Bounds from closed walks for the mass-imbalanced Hubbard model on a two-dimensional net with 14-rings and four sites per cell at n = 1

Spin-½ electrons move on an infinite two-dimensional lattice with sites A, B, C and D in each cell. Each cell's bonds, with the far end's cell offset in brackets, are of four types:
  α: A–C, C–A(1,1)
  β: A–D
  γ: B–D
  δ: B–B(1,0)
Coordination numbers are 3 for A and B, and 2 for C and D.

  H = Σ_bonds [−t↑ T↑_ij − t↓ T↓_ij] + Σ_sites U d_i,

with T↑_ij = c†_i↑ c_j↑ + h.c., T↓_ij = c†_i↓ c_j↓ + h.c., n_i = n_i↑ + n_i↓ and d_i = n_i↑ n_i↓. Here t↑ = 1, t↓ = 0.6 and U = 10. There is n = 1 electron per site, with any magnetization, and e is the ground-state energy per site. What do closed walks prove about e and ⟨d⟩?

Bounds are rounded outwards (lower ones down, upper ones up), and a tiny safety margin can shift even round values. Gaps come from the printed bounds, as does the percentage after “at least”, which is rounded down.

The Langer–Mattis bound. The lattice is bipartite, so averaging over particle–hole conjugation makes every ⟨n_iσ⟩ = ½. Then b_iσ = (2n_i,−σ − 1)c_iσ has {b, b†} = 1 and ⟨{c, b†}⟩ = 0, so c and b obey Pauli's principle as two orbitals would. Since d = (c†b + b†c)/4 + n_σ/2, H is quadratic in them apart from U/4 per site, and a level ε of the spin-up hopping matrix gives the block [[ε, 1.5625], [1.5625, 0]] for spin up and 0.6 times that for spin down, with U shared in the ratio of the hoppings. Filling the negative levels gives
  e ≥ 2.5 − avg √(0.64ε² + 6.25),
where avg is the mean over that matrix's spectrum. The Fermi sea of the mean hopping in a staggered magnetic field ±Δ has ⟨d_i⟩ = ¼ − m_i², m_i being its staggered shift of ⟨n_i↑⟩. With |U|m² ≥ 2Δm − Δ²/|U|,
  e ≤ 2.5 + Δ²/10 − avg √(0.64ε² + Δ²).

At wave vector k the levels solve ε⁴ + (2 cos k₁)ε³ − (4 + 2 cos(k₁ + k₂))ε² − (6 cos k₁ + 2 cos k₂ + 2 cos(2k₁ + k₂))ε + 2 + 2 cos(k₁ + k₂) = 0. Let w count the walks of j steps to each site. Then Σw², averaged over the start, is M_2j = avg ε^2j.
  From A, by j:
    1: 1 on C(−1,−1), C, D. Σw² = 3.
    2: 3 on A; 1 on A(−1,−1), B, A(1,1). Σw² = 12.
    3: 4 on C(−1,−1), C, D; 1 on C(−2,−2), D(−1,−1), B(−1,0), B(1,0), C(1,1), D(1,1). Σw² = 54.
    4: 12 on A; 6 on A(−1,−1), B, A(1,1); 1 on A(−2,−2), B(−2,0), B(−1,−1), D(−1,0), D(1,0), B(1,1), B(2,0), A(2,2). Σw² = 260.
    5: 18 on 3 sites; 8 on B(−1,0), B(1,0); 7 on 4 sites; 1 on 14 sites. Σw² = 1310.
    6: 54 on A; 34 on B; 32 on A(−1,−1), A(1,1); 10 on B(−2,0), B(2,0); 9 on 6 sites; 1 on 22 sites. Σw² = 6828.
  From B, by j:
    1: 1 on B(−1,0), D, B(1,0). Σw² = 3.
    2: 3 on B; 1 on B(−2,0), D(−1,0), A, D(1,0), B(2,0). Σw² = 14.
    3: 5 on B(−1,0), B(1,0); 4 on D; 1 on B(−3,0), D(−2,0), C(−1,−1), A(−1,0), C, A(1,0), D(2,0), B(3,0). Σw² = 74.
    4: 14 on B; 7 on B(−2,0), B(2,0); 6 on D(−1,0), A, D(1,0); 1 on B(−4,0), D(−3,0), C(−2,−1), A(−2,0), A(−1,−1), C(−1,0), C(0,−1), C(1,0), A(1,1), A(2,0), D(3,0), B(4,0). Σw² = 414.
  From C, by j:
    1: 1 on A, A(1,1). Σw² = 2.
    2: 2 on C; 1 on C(−1,−1), D, C(1,1), D(1,1). Σw² = 8.
    3: 4 on A, A(1,1); 1 on A(−1,−1), B, B(1,1), A(2,2). Σw² = 36.
    4: 8 on C; 5 on C(−1,−1), D, C(1,1), D(1,1); 1 on C(−2,−2), D(−1,−1), B(−1,0), B(0,1), B(1,0), B(2,1), C(2,2), D(2,2). Σw² = 172.
    5: 18 on A, A(1,1); 7 on A(−1,−1), B, B(1,1), A(2,2); 1 on A(−2,−2), B(−2,0), B(−1,−1), D(−1,0), B(−1,1), D(0,1), D(1,0), B(2,0), D(2,1), B(2,2), B(3,1), A(3,3). Σw² = 856.
  From D, by j:
    1: 1 on A, B. Σw² = 2.
    2: 2 on D; 1 on C(−1,−1), B(−1,0), C, B(1,0). Σw² = 8.
    3: 4 on A, B; 1 on B(−2,0), A(−1,−1), D(−1,0), D(1,0), A(1,1), B(2,0). Σw² = 38.
    4: 8 on D; 6 on B(−1,0), B(1,0); 5 on C(−1,−1), C; 1 on B(−3,0), C(−2,−2), D(−2,0), D(−1,−1), A(−1,0), A(1,0), C(1,1), D(1,1), D(2,0), B(3,0). Σw² = 196.
Carried on to j = 6, this gives M_2 = (3 + 3 + 2 + 2)/4 = 2.5, M_4 = (12 + 14 + 8 + 8)/4 = 10.5, M_6 = (54 + 74 + 36 + 38)/4 = 50.5, M_8 = (260 + 414 + 172 + 196)/4 = 260.5, M_10 = 1405 and M_12 = 7819.5.

In x = ε², the square root has negative even derivatives and positive odd ones. So Gauss's quadrature overestimates its mean, and Radau's, with an extra node at x = 0, underestimates it.
  One Gauss node, at M_2: e ≥ 2.5 − √(0.64 × 2.5 + 6.25) ≥ −0.3018.
  One Radau node, at M_4/M_2 = 4.2 with weight M_2²/M_4 = 25/42, and Δ = 4.8: 2.5 + 2.304 − (17/42) × 4.8 − (25/42)√(0.64 × 4.2 + 23.04) gives e ≤ −0.1580.
More nodes are zeros of the orthogonal polynomials P_(j+1) = εP_j − a_j P_(j−1), with a_j = 2.5, 1.7, 128/85, 505/272, 2567/1616, 27063/15251. Each sum is of weight × square root, and its bound is certified from unrounded values.
  Gauss, to M_6: 17x² − 97x + 64 = 0 at 0.76139 and 4.94449; 0.58437 × 2.59563 + 0.41563 × 3.06830 ≈ 2.79209, so e ≥ −0.2921.
  Radau, to M_8, Δ = 4.8: 16x² − 121x + 185 = 0 at 2.12736 and 5.43514; 0.27297 × 4.80000 + 0.43881 × 4.93979 + 0.28822 × 5.14961 ≈ 4.96211, so e ≤ −0.1581.
  Gauss, to M_10: 404x³ − 3697x² + 8333x − 2416 = 0 at 0.33904, 3.07407 and 5.73788; 0.41370 × 2.54303 + 0.37704 × 2.86660 + 0.20926 × 3.14996 ≈ 2.79204, so e ≥ −0.2921.
  Radau, to M_12, Δ = 4.8: 2416x³ − 26396x² + 82255x − 64019 = 0 at 1.17147, 3.79726 and 5.95676; 0.21137 × 4.80000 + 0.31463 × 4.87747 + 0.32050 × 5.04681 + 0.15350 × 5.18192 ≈ 4.96210, so e ≤ −0.1581.
Walks of 16, 24 or 32 steps give −0.2921 ≤ e ≤ −0.1581, in <0.1 s. By Radau's rule the lower formula is at most −0.2920.

Anderson's bound instead spreads one cell of H − μN over equivalent terms of an operator h on the sites C00 B01 A11 B11 C11 D11 (I), A00 C00 A11 B11 C11 D11 (II) and B00 B10 D10 B20 D20 B30 (III), numbered from 1, and takes its lowest level over all particle numbers. Sites are named by position, so B10 is site B of cell (1,0). The best weights, at μ = 5, round to
  h on I = 0, so it is unused.
  h on II = −0.22 T↓_12 − 0.62 T↓_23 − 0.36 T↓_35 − 0.6 T↓_36 − 0.25 T↓_46 − 0.43 T↑_12 − 1.02 T↑_23 − 0.55 T↑_35 − T↑_36 − 0.43 T↑_46 − 0.06 d_1 + 10.06 d_3 − 0.07 d_4 + 9.3 d_2 + 0.7 d_5 + 8.86 d_6 + 0.03 n_1 − 5.03 n_3 + 0.04 n_4 − 4.65 n_2 − 0.35 n_5 − 4.43 n_6.
  h on III = −0.35(T↓_23 + T↓_45)/2 − 0.29(T↓_12 + T↓_46)/2 − 0.31 T↓_24 − 0.57(T↑_23 + T↑_45)/2 − 0.47(T↑_12 + T↑_46)/2 − 0.53 T↑_24 + 0.08(d_1 + d_6)/2 + 9.99(d_2 + d_4)/2 + 1.14(d_3 + d_5)/2 − 0.04(n_1 + n_6)/2 − 5(n_2 + n_4)/2 − 0.57(n_3 + n_5)/2.
With 0, 1, 2, … electrons the lowest levels are about 0.000, 0.000, 0.000, 0.000, 0.000, 0.000, 0.000, 0.000, 0.000, 0.000, 0.000, 0.000, 0.000 on I; 0.00, −6.28, −10.86, −14.63, −15.008, −15.012, −15.010, −15.009, −14.998, −14.62, −10.85, −6.27, 0.01 on II; 0.00, −3.08, −5.22, −5.54, −5.83, −5.864, −5.894, −5.864, −5.83, −5.54, −5.22, −3.08, −0.01 on III. The proved minima give e ≥ [−0.0001 − 15.0118 − 5.8942 + 5 × 4]/4 ≥ −0.2266. A separate certificate, not shown, has less rounded coefficients, and its own minima over all particle numbers give −0.2260.
Below, U varies, and the best bounds' gap is relative to |upper bound|.
U | Langer–Mattis | cluster | upper bound | gap
2.5 | −0.6969 | −0.7074 | −0.5449 | 28%
5 | −0.4890 | −0.4384 | −0.3065 | 43%
10 | −0.2921 | −0.2260 | −0.1581 | 43%
20 | −0.1560 | −0.1122 | −0.0797 | 41%
40 | −0.0795 | −0.0558 | −0.0399 | 40%
The cluster is better at U = 5, 10, 20 and 40. At large U the two formulas tend to −3.2/|U| and −1.6/|U|.

At U = 10, a matrix-product state of bond dimension 120 on independent strips improves the upper bound to −0.1890, so at least 23% of the gap between the two 32-step bounds lies on the upper side. Thus −0.2260 ≤ e ≤ −0.1890. The lower bound comes from the separate certificate for the cluster. Since e is concave in U with slope ⟨d⟩, the chord to U = 20 gives ⟨d⟩ ≥ (−0.1122 + 0.1890)/10 ≥ 0.007, and that to U = 5 gives ⟨d⟩ ≤ (−0.1890 + 0.4384)/5 ≤ 0.050. Uncertified, the lower formula's slope is 0.025, and the best trial state has 0.018.